An organic radical with 12 nuclei, in a field

An electron spin 1/2 has H = 90 Sᶻ + Σ A S·I (model values, MHz) with 2 × ¹H (I = 1/2, A = 60), 4 × ¹⁹F (I = 1/2, A = 6) and 6 × ¹H (I = 1/2, A = −5). Bound the lowest energy E at M = Sᶻ + Σ Iᶻ = −9/2, −1/2 and 9/2.

Bounds are rounded outwards (lower ones down, upper ones up), and the pieces' minima and the coefficients in Hψ/ψ are rounded down. Gains and percentages come from the printed bounds.

A star of bonds has no sign problem, so by Perron–Frobenius each group's total spin K is maximal in the lowest state, K = (1, 2, 3). Give each a piece A S·K + βSᶻ − μm, with m = Sᶻ + Kᶻ. These sum to H − μM if Σβ = 90 + 2μ, and then E ≥ μM + the sum of their minima. Their lower Breit–Rabi levels are −A/4 − μm − ½√(A²(K+½)² + 2Aβm + β²), or AK/2 ± β/2 − μm in the stretched states m = ±(K+½). With μ = 0, β = (83, 7, 0) gives E ≥ −85.656 − 11.500 − 7.500 = −104.656 at every M.

Barta's bound is E ≥ min Hψ/ψ for any ψ > 0, with the off-diagonal elements made negative. View a group as 2K qubits with n up, and take ψ = Π zⁿ. To the diagonal energy, flip-flops add −Σ|A|z(2K − n)/2 with the electron up, and −Σ|A|n/(2z) with it down.

M = −9/2. The basis state Sᶻ = −1/2, Kᶻ = (1, −2, −3) gives E ≤ −(90 + 60×1 − 6×2 + 5×3)/2 = −76.5. With μ = −21 the minima are:
  A = 60, β = 89, at m = 1/2: −15 + 10.5 − ½√(90² + 5340 + 89²) ≥ −77.578
  A = 6, β = −7, at m = −5/2 (stretched): 6 + 3.5 − 52.5 ≥ −43.000
  A = −5, β = −34, at m = −7/2 (stretched): −7.5 + 17 − 73.5 ≥ −64.000
So E ≥ −77.578 − 43.000 − 64.000 + 94.5 = −90.078. With z = (2, 0.071, 0.053), Hψ/ψ is at least:
  electron up, Σn = 1: −105.147 + 90n₁ + 3.213n₂ − 2.368n₃, least at (0, 0, 1): −107.515
  electron down, Σn = 2: −16.5 − 45n₁ − 45.254n₂ − 44.67n₃, least at (0, 2, 0): −107.008
So E ≥ −107.515 by Barta. Diagonalizing 9 states certifies [−89.9699, −89.9698], with ⟨Kᶻ⟩ ≈ (0.90, −1.99, −3.00).

M = −1/2. The basis state Sᶻ = −1/2, Kᶻ = (1, 2, −3) gives E ≤ −(90 + 60×1 + 6×2 + 5×3)/2 = −88.5. With μ = −1 the minima are:
  A = 60, β = 86, at m = 1/2: −15 + 0.5 − ½√(90² + 5160 + 86²) ≥ −86.361
  A = 6, β = 7, at m = 3/2: −1.5 + 1.5 − ½√(15² + 126 + 7²) ≥ −10.000
  A = −5, β = −5, at m = −7/2 (stretched): −7.5 + 2.5 − 3.5 ≥ −8.500
So E ≥ −86.361 − 10.000 − 8.500 + 0.5 = −104.361. With z = (1.8, 1.8, 0.35), Hψ/ψ is at least:
  electron up, Σn = 5: −118.35 + 84n₁ + 8.4n₂ − 1.625n₃, least at (0, 0, 5): −126.475
  electron down, Σn = 6: −16.5 − 46.667n₁ − 4.667n₂ − 4.643n₃, least at (2, 4, 0): −128.502
So E ≥ −128.502 by Barta. Diagonalizing 29 states certifies [−100.1496, −100.1495], with ⟨Kᶻ⟩ ≈ (0.93, 1.99, −2.99).

M = 9/2. The basis state Sᶻ = −1/2, Kᶻ = (1, 2, 2) gives E ≤ −(90 + 60×1 + 6×2 − 5×2)/2 = −76. With μ = 3 the minima are:
  A = 60, β = 66, at m = 1/2: −15 − 1.5 − ½√(90² + 3960 + 66²) ≥ −80.563
  A = 6, β = 5, at m = 3/2: −1.5 − 4.5 − ½√(15² + 90 + 5²) ≥ −15.220
  A = −5, β = 25, at m = 3/2: 1.25 − 4.5 − ½√(17.5² − 375 + 25²) ≥ −15.043
So E ≥ −80.563 − 15.220 − 15.043 + 13.5 = −97.326. With z = (2, 29, 37), Hψ/ψ is at least:
  electron up, Σn = 10: −1006.5 + 90n₁ + 90n₂ + 90n₃, least at (2, 4, 4): −106.5
  electron down, Σn = 11: −16.5 − 45n₁ − 3.104n₂ + 2.432n₃, least at (2, 4, 5): −106.756
So E ≥ −106.756 by Barta. Diagonalizing 9 states certifies [−89.9823, −89.9822], with ⟨Kᶻ⟩ ≈ (0.90, 1.99, 2.01).

Each bound's distance from the upper end of E's enclosure, relative to that end's gain below the basis state. The last two bounds optimize a log ψ that is quadratic in the n's:
M | gain | pieces | Barta | quadratic, lower | quadratic, upper
−9/2 | 13.4698 | 0.80% | 130% | −89.9699 (<0.01%) | −89.9698 (<0.01%)
−1/2 | 11.6495 | 36% | 243% | −100.244 (0.81%) | −100.1493 (<0.01%)
9/2 | 13.9822 | 53% | 120% | −89.9823 (<0.01%) | −89.9822 (<0.01%)